Magnetization steps of spins 1/2 on a ring of 8 diamonds

All 24 sites have spin s = 1/2. H = Σ J Sᵢ·Sⱼ over 40 bonds:
J = 1 on the path 1–2–…–24, 1–3, 1–23, 1–24, 2–4, 4–6, 5–7, 7–9, 8–10, 10–12, 11–13, 13–15, 14–16, 16–18, 17–19, 19–21, 20–22, 22–24
Bound the lowest energy E(S) of each total spin. With M the total Sᶻ, which M are provably the ground state's in H − hM?

Bounds on E(S) are rounded outwards (lower ones down, upper ones up). Gaps, steps and percentages come from the printed numbers.

The polarized state has E(12) = 40×0.25 = 10. A magnon Σ uᵢS⁻ᵢ lowers this by ε if εuᵢ = Σⱼ J sⱼ(uᵢ − uⱼ). Here Σⱼ J sⱼ is 2 on {1,4,7,10,13,16,19,22} and 1.5 on {2,3,5,6,8,9,11,12,14,15,17,18,20,21,23,24}, which leads to ε(ε − 1)(ε − 2)⁹(ε − 3)(ε² − 3ε + 1)²(ε⁴ − 6ε³ + 11ε² − 6ε + 1/2)² = 0. The largest ε is 3. Magnons are bosons whose hard cores and SᶻSᶻ repulsion (J > 0) only raise the energy, so E(12 − k) ≥ 10 − 3k, and ε is the saturation field. A mode with this ε has u = 2 on {1,4,7,10,13,16,19,22} and −1 on {2,3,5,6,8,9,11,12,14,15,17,18,20,21,23,24}.

For S = 5, split H − 1.5M into solvable pieces and their symmetry images, whose minima add up to a lower bound. S(A) sums the spins on the sites A, and a ⊗ b → c gives the sizes of two spins and of their sum. M′ is a piece's own M:
  0.5 S₁·S(2,3,23,24) is least at 1/2 ⊗ 2 → 3/2: 0.5×(−1.5) = −0.75 [8 images]
  0.25 S(1,2,3)² − 0.75M′ is least at spin 1/2: 0.25×0.75 − 0.75×(1/2) = −0.1875 [16 images]
Bonds in several pieces get their full J: 2×0.5 = 1 on 1–2, 2–3 (and bonds equivalent by symmetry). The pieces' fields total 2×0.75 = 1.5 on every site. Subtract the squares' s(s+1) terms, 9. The sum is −8×0.75 − 16×0.1875 − 9 = −18, so at M = S, E(S) ≥ −18 + 1.5S.

A moment bound minimizes ⟨H⟩ requiring only ⟨O†O⟩ ≥ 0 for spin polynomials O of a given degree (at degree 3, scalars and vectors on connected sites), and that S² acts as S(S+1) in the moments used. From degree 2 it also uses two facts about a sector's lowest state: ⟨[H, Sᵢ·Sⱼ×Sₖ]⟩ = 0, and ⟨[O, [H, O]]⟩ ≥ 0 for O = Σ c Sᵢ·Sⱼ. At S = 5 the sizes are 13 (<0.1 s), 515 (1 s) and 732 (2 s) moments. Certified bounds on E(S), with the pieces retuned for each S:
S | multiplets | magnons ≥ | pieces ≥ | degree 1 ≥ | degree 2 ≥ | degree 3 ≥ | trial ≤
11 | 23 | 7.000 | 7.000 | −7.501 | 6.961 | 6.999 | 7.000
10 | 252 | 4.000 | 4.000 | −10.251 | 3.911 | 4.016 | 4.056
9 | 1748 | 1.000 | 1.000 | −12.751 | 1.022 | 1.144 | 1.229
8 | 8602 | −2.000 | −2.000 | −15.001 | −1.697 | −1.538 | −1.416
7 | 31,878 | −5.000 | −5.000 | −17.001 | −4.164 | −3.960 | −3.826
6 | 92,092 | −8.000 | −8.000 | −17.988 | −6.325 | −6.112 | −5.970
5 | 211,508 | −11.000 | −10.500 | −17.869 | −8.199 | −8.016 | −7.873
4 | 389,367 | −14.000 | −12.000 | −17.623 | −9.717 | −9.656 | −9.632
3 | 572,033 | −17.000 | −12.000 | −17.251 | −9.967 | −9.770 | −9.632
2 | 653,752 | −20.000 | −12.000 | −16.773 | −10.079 | −9.848 | −9.724
1 | 534,888 | −23.000 | −12.000 | −16.420 | −10.109 | −9.926 | −9.819
0 | 208,012 | −26.000 | −12.000 | −16.243 | −10.088 | −10.001 | −9.999

Relative to the spectrum's width, about 10 + 9.999 = 19.999, the worst gaps to the trial energies are 80% for magnons (at S = 0), 13% for pieces (at S = 5), 73% for degree 1 (at S = 11), 1.8% for degree 2 (at S = 2) and 0.72% for degree 3 (at S = 5).

M = S is lowest wherever its trial energy − hS is below the lower bound − hS′ of every other spin S′. That proves these steps below saturation:
  M = 0 between h = 0 and −9.926 + 9.999 = 0.073
  M = 4 between h = −9.632 + 9.77 = 0.138 and −8.016 + 9.632 = 1.616
  M = 7 between h = −3.826 + 6.112 = 2.286 and −1.538 + 3.826 = 2.288
  M = 8 between h = −1.416 + 3.96 = 2.544 and 1.144 + 1.416 = 2.56
  M = 9 between h = 1.229 + 1.538 = 2.767 and 4.016 − 1.229 = 2.787
  M = 10 between h = 4.056 − 1.144 = 2.912 and 7 − 4.056 = 2.944
  M = 11 between h = 7 − 4.016 = 2.984 and 10 − 7 = 3
The widest of these, at 1/3 of the full M, spans 49% of the saturation field. The table leaves M = 1, 2, 3, 5 and 6 undecided.